³³Si in the d5/2–s1/2–d3/2 shell model with pairing and quadrupole forces, spin 5/2

³³Si is modelled as six protons and eleven neutrons outside an inert ¹⁶O core, in the finite basis of the orbits 0d5/2, 1s1/2 and 0d3/2 at ε = 0, 0.9 and 5.1 MeV. They interact only through isovector pairing of time-reversed states, with G = 0.8 MeV (so that a J = 0 pair in one orbit gains (j + ½)G), and the force −0.2 MeV·(r₁r₂/b²)² P₂(cos θ₁₂) between distinct nucleons, for oscillator orbitals of length b. Bound E, the lowest of the 302 levels with spin I = 5/2.

Bounds are rounded outwards (lower ones down, upper ones up). Gaps come from the printed numbers, and each set of other percentages is rounded to sum to 100%, counting any unlisted rest.

Diagonal elements of the interaction V, in MeV:
d5/2–d5/2, J = 0…5: −2.96, −0.37, −0.06, 0.23, 0.28, −0.20
d5/2–s1/2, J = 2, 3: 0.08, −0.40 (T = 0) and −0.08, 0.40 (T = 1)
d5/2–d3/2, J = 1…4: −0.43, 0.15, 0.22, −0.20 (T = 0) and −0.35, −0.04, 0.40, −0.08 (T = 1)
s1/2–s1/2, J = 0, 1: −0.80, 0
s1/2–d3/2, J = 1, 2: −0.40, −0.08 (T = 0) and 0.40, 0.08 (T = 1)
d3/2–d3/2, J = 0…3: −2.09, −0.10, 0.29, −0.10
Between J = 0 pairs in d5/2, s1/2, d3/2, V ≈ [−2.96, −2.08, −2.13; −2.08, −0.80, −1.70; −2.13, −1.70, −2.09].

Average over all determinants of protons (d5/2)⁶, neutrons (d5/2)⁶ (s1/2)² (d3/2)³. Pair counts times means of the unrounded V, isospin 0 then 1, are 21·(−0.080) + 45·(−0.048) for d5/2–d5/2, 6·(−0.200) + 18·0.200 for d5/2–s1/2, 9·(−0.035) + 27·0.035 for d5/2–d3/2, 1·(−0.800) for s1/2–s1/2, 6·0.200 for s1/2–d3/2 and 3·(−0.103) for d3/2–d3/2. With Σε = 17.1, this centroid, taken without regard to spin, is 16.38.

H is the sum over 136 pairs of V + (ε₁ + ε₂)/16, whose lowest eigenvalues, with their (J, T), are at least −5.855 (0, 1), −1.125 (1, 0), −0.850 (3, 0) and −0.754 (2, 1). So E ≥ 136·(−5.855) ≥ −796.28. By Sasaki's bound one pair state holds at most (17 − 1)/2 = 8 pairs, so filling the multiplets gives E ≥ 24·(−5.855) + 24·(−1.125) + 56·(−0.850) + 32·(−0.754) ≥ −239.25.

Minimizing ⟨H⟩ over two-body density matrices that obey necessary conditions gives a lower bound. Coupled to good angular momentum, the matrix has 63 entries, with ⟨I²⟩ = 35/4 (which fixes the spin only on average) and ⟨T²⟩ ≥ 35/4. D, Q and G require ⟨O†O⟩ ≥ 0 for O = aa, a†a† and a†a, and T1 and T2 require ⟨O†O + OO†⟩ ≥ 0 for a†a†a† and a†a†a, in blocks labelled by the rank and isospin of O. Where a row's optimum clearly violates a block not yet imposed, one is named. The last row gives up isospin averaging, to fix exactly Z = 6 valence protons.
conditions | blocks, largest size | E ≥ | gap | violated eigenvalue | time
D | 10, 5 | −464.64 | 7936% | G(1, 0): −21 | 30 ms
DQ | 20, 5 | −46.99 | 1056% | G(1, 0): −2.1 | 40 ms
DG | 22, 8 | 3.09 | 230% | Q(1, 0): −0.25 | 70 ms
DQG | 32, 8 | 8.58 | 140% | T2(3/2, 1/2): −0.11 | 80 ms
+T1 | 45, 22 | 8.86 | 135% | T2(3/2, 1/2): −0.088 | 0.2 s
+T2 | 60, 66 | 10.57 | 107% | – | 1 s
+sharp Z | 64, 130 | 12.81 | 70% | – | 21 s
From above, diagonalization (1,068 states, 0.5 s) gives 17.08. So 12.81 ≤ E ≤ 17.08 MeV, with the lower bound from the +sharp Z row, whose own certificate isn't printed. Gaps to that upper bound are shares of 6.07 MeV, the depth of V's lowest eigenvalue.

In the trial state, the DQG certificate's squares make up its gap of 8.50 MeV (G 73%, Q 26%, D 1%). Of its 12 G blocks, these matter most. Listed, from unrounded values, are the lowest eigenvalue at the DQ optimum, the MeV lost if the block is dropped, its squares' value in the trial state, and the main transitions in its leading square.
block | eigenvalue | loss | value | transitions
(1, 0) | −2.05 | 7.7 | 1.55 | 62% d3/2→d5/2, 16% s1/2→s1/2, 11% d3/2→d3/2
(3, 0) | −1.27 | 3.0 | 1.82 | 48% d3/2→d5/2, 35% d5/2→d5/2, 9% d5/2→d3/2
(2, 0) | −1.62 | 2.4 | 1.96 | 61% d3/2→d5/2, 11% d3/2→s1/2, 8% d5/2→d3/2
(4, 0) | −0.52 | 0.56 | 0.50 | 91% d3/2→d5/2, 9% d5/2→d3/2
(5, 0) | −0.18 | 0.046 | 0.32 | 100% d5/2→d5/2

The orbits' occupations (uncertified), and the number of pairs in the fullest J = 0 isotriplet:
optimum | d5/2 | s1/2 | d3/2 | pairs
DQ | 9.42 | 2.36 | 5.22 | 14.68
DQG | 10.11 | 3.01 | 3.88 | 3.64
+T1 | 9.89 | 2.98 | 4.13 | 3.70
+T2 | 10.39 | 3.13 | 3.48 | 3.24
diagonalization | 10.09 | 3.12 | 3.79 | 2.57

The lowest level of each of these spins, with the same H, has these two lower bounds and upper bound:
I | DQG | +T2, proton number fixed exactly | E ≤
1/2 | 7.74 | 12.63 | 15.23
3/2 | 8.05 | 12.26 | 12.57
5/2 | 8.58 | 12.81 | 17.08
7/2 | 9.37 | 13.79 | 16.93
9/2 | 10.53 | 15.32 | 17.75
11/2 | 12.11 | 17.54 | 18.58
13/2 | 14.20 | 20.51 | 23.24
Above the I = 3/2 level, I = 1/2 lies at 0.06 to 2.97, I = 7/2 lies at 1.22 to 4.67 and I = 5/2 lies at 0.24 to 4.82 MeV, and I = 9/2, 11/2 and 13/2 lie above it too. A mixture of the I = 3/2 and 11/2 trial states has the same ⟨I²⟩ as I = 5/2 and an energy of at most 13.51, so no further positivity condition could lift that spin's bound above that energy.